A moment bootstrap for the Hubbard model on the honeycomb lattice at n = 1

Spin-½ electrons move on an infinite two-dimensional lattice with sites A and B in each cell. Each cell's bonds, with the far end's cell offset in brackets, are A–B, B–A(1,0), B–A(0,1). Each site has three bonds.

  H = −Σ_bonds t T_ij + Σ_sites (U/2) q_i²,

with T_ij = Σ_σ (c†_iσ c_jσ + h.c.) and q_i = n_i − 1. Here t = 1 and U = 8. There is n = 1 electron per site, and e is the ground-state energy per site. Which families of operators raise the lower bound on e most?

Bounds on e are rounded outwards (lower ones down, upper ones up). Gaps and percentages come from the rounded bounds.

For any operators O_a, the matrix ⟨O_a† O_b⟩ is positive semidefinite. The expectation values (moments) of a ground state averaged over the symmetries of H, particle–hole included, obey this. So the least energy of all symmetric moments that do, and that have the given density, is a lower bound, which a sum of squares certifies. Sites are named by position, so B10 is site B of cell (1,0). The equation of motion
  [c↑(A11), H] = −[c↑(B01) + c↑(B10) + c↑(B11)] + 8(n↓(A11) − ½) c↑(A11)
suggests which O to try.

Positive density matrices on single bonds, kept throughout, give e ≥ −1.6056. At that optimum the amplitudes g = ⟨c†_i↑ c_j↑⟩ around a site have Σg² = 3 × 0.416² ≈ 0.519, above Pauli's limit ⟨n↑⟩(1 − ⟨n↑⟩) = 0.500 × 0.500 ≈ 0.250. Operators are taken from windows: those of radius 0 to 3, counted in bonds, around the sites A00 B00 A01 hold 3, 8, 17 and 28 sites. Taking as O every c_i and c†_i in the largest window gives −1.2850. That optimum has Σg² = 3 × 0.2647² ≈ 0.210. The site is empty, spin up, spin down or doubly occupied with probabilities 0.038, 0.462, 0.462 and 0.038, for which Cauchy–Schwarz allows 0.462(√0.038 + √0.038)² ≈ 0.070, so no state has these moments. Adding b_iσ = (2n_i,−σ − 1)c_iσ gives −0.6083. With windows of radius 0, 1, 2 and 3 this bound is −0.9155, −0.6147, −0.6091 and −0.6083.

Upper bounds come from trial states. Uncorrelated sites, filled at random so as to minimize just the on-site terms, have energy 0. A Hartree–Fock state (local spins up to 0.46, hardly any net spin) gives e ≤ −0.3639. Separate strips holding 11/12 of the bonds, in matrix-product states of bond dimension 120, give e ≤ −0.3965. A gap is the distance from a lower bound to −0.3965, relative to the energy 0.3965 gained over the uncorrelated sites.

Each round now tries every remaining family and keeps the best. One-site operators fill the window of radius 3, and the others that of radius 2, which has 19 bonds. Here a pair i, j is a bond; a triple i, j, k is any three connected sites; l is two bonds from i; S is the spin. Adjoints and all spin components are included. The 4-site ρ is the density matrix of the sites A00 B00 A01 A10. A ground state also has ⟨[H, O]⟩ = 0, which is tried for number-conserving O of low degree whose equation needs no new moments. Trials above a size limit were skipped. Each entry is the rise of the rounded lower bound, in percent of the distance 0.2118 from −0.6083 to the upper bound, and 0 stands for anything under 0.05.
family | new moments at first | round 1 | round 2 | round 3 | round 4 | round 5
{n_i, n_i², S_i, c†_i c_j} | 125 | 0 | 0 | 0 | 0 | 0
{c_i c_i, c_i c_j} | 45 | 0 | 0 | 0 | 0 | 0
q_i c_j | 62 | 14.2 | 0.3 | 0.2 | 0.4 | 0.6
S_i c_j | 84 | 46.7 | kept | kept | kept | kept
c†_i c_j c_j | 62 | 2.5 | 0.1 | 0.1 | 0.1 | 0.7
S_i S_j | 41 | 0 | 0 | 0 | 0 | 0
{c†_i b_j, b†_i b_j} | 223 | 0 | 0 | 0 | 0 | 0
S_i b_j | 84 | 32.2 | 9.8 | kept | kept | kept
c†_i c_j c_k | 716 | 7.6 | not tried | not tried | not tried | not tried
c†_i c_l | 158 | 0 | 0 | 0 | 0 | 0
c_i c_l | 82 | 0 | 0 | 0 | 0 | 0
S_i c_l | 186 | 11.2 | 5.9 | 6.2 | kept | kept
4-site ρ | 105 | 18.7 | 1.7 | 2.8 | 0.7 | kept
⟨[H, O]⟩ = 0 | 0 | 0 | 0 | 0 | 0 | 0
Once 4-site ρ is in, the gain from c†_i c_j c_j grows from 0.1% to 0.7%. Most of what S_i b_j offered in round 1 is also supplied by S_i c_j. Most of what 4-site ρ offered in round 1 is also supplied by S_i c_j.

In the ladder each row adds to those above it. The last columns are some uncertified means at one optimum. Sums and limits use their unrounded values.
added | moments | largest matrix | seconds for this solve alone | lower bound | gap | q_i² | T_ij | S_i·S_j | Σg² | its Cauchy–Schwarz limit
bonds only | 7 | 4 | <0.1 | −1.6056 | 305% | 0.223 | 1.664 | −0.583 | 0.519 | 0.173
c_i | 16 | 28 | <0.1 | −1.2850 | 224% | 0.076 | 1.059 | −0.693 | 0.210 | 0.070
b_i | 37 | 56 | <0.1 | −0.6083 | 53% | 0.106 | 0.689 | −0.486 | 0.089 | 0.095
S_i c_j | 121 | 94 | 0.1 | −0.5093 | 28% | 0.111 | 0.635 | −0.330 | 0.076 | 0.099
S_i b_j | 268 | 132 | 0.8 | −0.4886 | 23% | 0.111 | 0.621 | −0.343 | 0.072 | 0.098
S_i c_l | 676 | 194 | 3 | −0.4755 | 20% | 0.109 | 0.608 | −0.331 | 0.069 | 0.097
4-site ρ | 768 | 194 | 5 | −0.4740 | 20% | 0.109 | 0.607 | −0.329 | 0.069 | 0.097
c†_i c_j c_j | 946 | 232 | 7 | −0.4725 | 19% | 0.108 | 0.604 | −0.329 | 0.068 | 0.097
A spin with three neighbours has Σ_j S_i·S_j ≥ −1.25. In the row 'b_i', a site holds a spin with probability 0.894, which allows −1.118, yet the sum is −1.457. The later rows respect this to 0.01.

From the bound −0.4725 after round 5, leaving out c_i costs 0.0361; S_i b_j costs 0.0189; b_i costs 0.0170; S_i c_j costs 0.0169; S_i c_l costs 0.0090; 4-site ρ costs 0.0027; c†_i c_j c_j costs 0.0015.

The gap 0.0760 of the best bound splits among the terms of H by the difference of their uncertified means:
term | coefficient per site | mean in the bound | in the best trial state | part of the gap
q_i² | 4 | 0.1085 | 0.0868 | −0.087
T_ij | −1.5 | 0.6043 | 0.4959 | 0.163

Result: −0.4725 ≤ e ≤ −0.3965, a gap of 19%. The best mean-field energy found, −0.3639, is too high by 0.0326 to 0.1086.